The Hartree–Fock weight in NHCHCHNH, from energy moments

C₂H₄N₂ is the planar all-trans zigzag NH–CH–CH–NH, numbered 1 to 4 in that order. Its chain bonds lie in the yz plane at ±30° to +y, with the even atoms towards +z, and all its angles are 120°, with the zigzag continued by the H on N1 and the H on N4. Its bonds, and their symmetric copies, are N1–C2 = 1.27, C2–C3 = 1.47, N–H = 1.01 and C–H = 1.09 Å. Ĥ is the Coulomb Hamiltonian of 4 π electrons (26 more are frozen) in 4 orbitals: π₁² π₂² of Hartree–Fock (RHF) in cc-pVDZ, and the 2 virtual π combinations closest to the STO-3G space. Its rounded integrals define a finite-basis problem, not the continuum one. Energies are in mEh, with totals counted from E(RHF) = −186.932 Eh. The Fock levels are π₁ −503 (28% each on C2 and C3), π₂ −407 (34% each on N1 and N4), π₃ 181 (28% each on N1 and N4) and π₄ 359 (35% each on C2 and C3). Percentages are uncertified weights of orbitals on atoms and, below, of vectors in excitations i → a of the RHF determinant (only the largest are listed).

ψ is the lowest of 12 ¹Ag states (in C₂h), with energy E₀. Bound w = |⟨Φ|ψ⟩|², for the RHF determinant Φ, from its Lanczos coefficients a_k (diagonal) and b_k, which encode its energy moments, and a sharp floor under the second level. Bounds are rounded outwards. Widths are taken from the printed bounds; other table entries, intermediate steps and diagnostics use unrounded values.

As exceptions, (V/D)² and the share of the slack come from the printed numbers.

The second ¹Ag level (29% π₂² → π₃²), rounded down, is β = 308. A verified Cholesky factorization of Ĥ − β plus a rank-one term proves that only ψ lies below it (this step needs the whole matrix, and is not timed below). So w is Φ's whole weight below 308. These are the heaviest excitations in ψ, each with the norm V and mean energy D of its part of ĤΦ, and the first-order weight (V/D)² (all uncertified):
excitation | coupling V | energy D | (V/D)² | weight in ψ
π₁ π₂ → π₃ π₄ | 141 | 1171 | 0.014 | 0.033
π₂² → π₃² | 96 | 658 | 0.021 | 0.024
π₁² → π₃² | 84 | 826 | 0.010 | 0.0085
π₁² → π₄² | 69 | 1135 | 0.0037 | 0.0052
π₂² → π₄² | 71 | 1026 | 0.0048 | 0.0043

Their V² make up nearly all of the variance, b₁² = 214.45². With a₁ = 0, Cantelli's inequality gives w ≥ 308²/(308² + 214.45²) ≈ 0.673. Next, a₂ = 764.85, so the Ritz values are 382.425 ∓ √(382.425² + 214.45²) = −56.02 and 820.87. As E₀ is below the first, averaging (Ĥ − 820.87)² in Φ gives w ≤ (214.45² + 820.87²)/876.89² ≈ 0.937 (Gauss). For the other side, the pivots of the Lanczos matrix minus β start from d₁ = −308, with d₂ = 764.85 − 308 + 214.45²/308 = 606.2. Closing the chain with a* = β + b₂²/d₂ = 308 + 272.59²/606.2 = 430.6 makes β an eigenvalue, with the levels −67.3, 308 and 954.8 (Gauss–Radau) and the lowest eigenvector (1, −0.3140, 0.1719). No spectrum with these moments has less weight below β (Chebyshev–Markov–Stieltjes), so w ≥ 1/(1 + 0.3140² + 0.1719²) ≈ 0.886.

Repeating this for 5 steps (0.5 ms to find a_k and b_k), the lowest levels also enclose E₀ (Lehmann, Ritz). The last column uses the uncertified w = 0.92362:
k | a_k | b_k | d_k | a* | E₀ ≥ | E₀ ≤ | w ≥ | w ≤ | width/(1 − w)
1 | 0 | 214 | −308 | 159 | −149.4 | 0 | 0.673 | 1 | 4.3
2 | 765 | 273 | 606 | 431 | −67.4 | −56.0 | 0.886 | 0.937 | 0.67
3 | 1368 | 379 | 937 | 461 | −60.45 | −59.54 | 0.9206 | 0.9261 | 0.072
4 | 984 | 312 | 522 | 495 | −60.037 | −59.944 | 0.92340 | 0.92415 | 0.0098
5 | 774 | 338 | 280 | 715 | −60.016 | −60.001 | 0.92358 | 0.92374 | 0.0021

At k = 3, 55% of the slack is in the lower bound, whose spectrum puts 0.013 at 308. The true second level has 0.0021, and the heaviest excited levels have 0.011 at 582 (27% π₁ → π₃), 0.048 at 715 (30% π₁² → π₃²) and 0.0074 at 963 (35% π₂² → π₄²), uncertified. Lowering β to 124 or 14 would leave w ≥ 0.910 or 0.855. Knowing E₀ = −60.01 would give Eckart's w ≥ 308/368.01 ≈ 0.836, and Gordon's w ≤ 1/(1 + (60.01/214.45)²) ≈ 0.928, and then [0.9177, 0.9243] at k = 2, [0.92317, 0.92374] at k = 3 and [0.923590, 0.923635] at k = 4.

Varying N1–C2, with new orbitals each time:
N1–C2 | b₁ | a₂ | b₂ | β | w ≥ (Cantelli) | w at k = 2 | w later | heaviest excitation
1.10 Å | 210 | 998 | 261 | 506 | 0.853 | [0.945, 0.961] | [0.9558, 0.9573] at k = 3 | 2.0% π₁ π₂ → π₃ π₄
1.27 Å | 214 | 765 | 273 | 308 | 0.673 | [0.886, 0.937] | [0.92340, 0.92415] at k = 4 | 3.3% π₁ π₂ → π₃ π₄
1.40 Å | 218 | 631 | 285 | 187 | 0.423 | [0.787, 0.912] | [0.8840, 0.8869] at k = 4 | 4.6% π₁ π₂ → π₃ π₄
1.50 Å | 221 | 549 | 296 | 112 | 0.204 | [0.653, 0.890] | [0.8429, 0.8456] at k = 5 | 7.1% π₂² → π₃²

So w falls at each step from 1.10 Å to 1.50 Å.